The lowest ¹S level of O⁶⁺, with all forces screened at κ = 4

Two electrons move in continuous space around a fixed nucleus of charge 8. In atomic units,
H = p₁²/2 + p₂²/2 − 8exp(−4r₁)/r₁ − 8exp(−4r₂)/r₂ + exp(−4r₁₂)/r₁₂.
The ¹S sector has L = 0, even parity and symmetry in the positions of 1 and 2. Its continuum starts at E∞, the screened 1s energy of O⁷⁺. Enclose its lowest level E₁, relative to the binding energy B₁ = E∞ − E₁, taking the bound on E₂ from a homotopy.

Bounds and the final range are rounded outwards (lower ends down, upper ends up). Gaps and shortfalls come from the printed numbers, unless stated otherwise.

The start. Dropping exp(−4r₁₂)/r₁₂ leaves H(0), two electrons in −8exp(−4r)/r. Counting nodes in interval arithmetic gives −9.47948941 ≤ E∞ ≤ −9.47948940. Every other orbital lies above −0.30, and twice that exceeds E∞, so below E∞ one electron stays in 1s. Screening raises a level by between 0 and 32:
orbital | Coulomb | screened ≥ | Coulomb + 32
1s | −32.000 | −9.480 | 0
There is no 2s level below −0.3.
Adding E∞, the lowest ¹S levels of H(0) are at least −18.960 (1s²) and −9.780 (all the rest).

The homotopy. H(t) = H(0) + t exp(−4r₁₂)/r₁₂ increases with t, so E₂ ≥ −9.78, which is H(0)'s bound, holds at t = 1 too, with no intermediate step.

Temple and Lehmann. Take the bound on E₂ as ρ = −9.78. No level lies between E₁ and ρ, so (H − E₁)(H + 9.78) ≥ 0. Any ψ with ⟨H⟩ < −9.78 and variance σ² then gives E₁ ≥ ⟨H⟩ − σ²/(−9.78 − ⟨H⟩). Temple's bound uses the lowest Rayleigh–Ritz function, and Lehmann's the function that maximizes the right-hand side, among
ψ = P(Ω) exp(−8r₁ − 5.7r₂) + P(Ω − 2) exp(−18r₁ − 18r₂) + (1 ↔ 2),
where each P(n) is any polynomial of degree n in r₁, r₂, r₁₂ (absent for n < 0). The table gives the Ritz upper bound, that function's variance, the two lower bounds, and the gap from Lehmann to Ritz.
Ω | terms | Ritz | σ² | Temple | Lehmann | gap/B₁ | seconds
0 | 1 | −16.9 | 46.0 | −23.4 | −23.4 | 0.84 | 0.03
1 | 4 | −17.0 | 28.6 | −21.0 | −19.1 | 0.27 | 0.05
2 | 11 | −17.176 | 0.923 | −17.31 | −17.222 | 0.0060 | 0.1
3 | 23 | −17.1779 | 0.176 | −17.202 | −17.189 | 0.0014 | 0.3
4 | 42 | −17.1782 | 0.0200 | −17.1810 | −17.1796 | 1.8e-4 | 0.5
5 | 69 | −17.17824 | 0.00293 | −17.17864 | −17.17844 | 2.6e-5 | 2
6 | 106 | −17.178242 | 3.36e-4 | −17.178288 | −17.178268 | 3.4e-6 | 3
7 | 154 | −17.1782424 | 6.75e-5 | −17.1782516 | −17.1782472 | 6.2e-7 | 5
At Ω = 2, by the unrounded values, Lehmann gives up about 0.0028 in ⟨H⟩ to cut σ² from 0.923 to 0.353. Interval arithmetic certifies −17.1782472 ≤ E₁ ≤ −17.1782424, and the upper bound gives the scale B₁ ≈ 7.699.

A certificate of 8 terms:
ψ = (1 − 2.4r₂ + 0.35r₁₂ + 2.4r₂² + 7.4r₁² − 0.32r₁₂² − 16r₁²r₂ + 16r₁²r₂²) exp(−8r₁ − 5.7r₂) + (1 ↔ 2)
has ⟨H⟩ ≈ −17.1711 and σ² ≈ 0.585. Subtracting 0.585/7.3911 gives E₁ ≥ −17.251, which is 0.0095 B₁ short of the upper bound. Refitting without each term in turn, with unrounded coefficients, multiplies the shortfall by 340, 36, 11, 5.8, 5.8, 2.5, 5.2, 5.2.

What mattered for E₁. With the space at Ω = 6 restricted in one way at a time, the unrounded bounds lie this far from the unrounded Ritz value at Ω = 7, in units of B₁:
restriction | terms | Ritz above | Lehmann below
full space | 106 | 2.6e-8 | 3.2e-6
without exp(−18r₁ − 18r₂) | 84 | 9.9e-7 | 1.1e-4
no r₁₂ in P | 37 | 0.0024 | 0.098
even powers of r₁₂ in P | 64 | 2.7e-4 | 0.052
P linear in r₁₂ | 64 | 1.1e-4 | 0.0079
P quadratic in r₁₂ | 83 | 5.4e-6 | 5.2e-4

What follows. One unit of energy is about 27.211 eV, and the approximate values come from the lower ends. The last 2 columns show how far each lower bound falls short of the best upper one, divided by that level's scale.
k | Bₖ | ≈ Bₖ in eV | H(0) | Lehmann
1 | 7.6987529 to 7.6987578 | 209 | 0.23 | 6.2e-7
Any second ¹S level is bound by at most 0.31.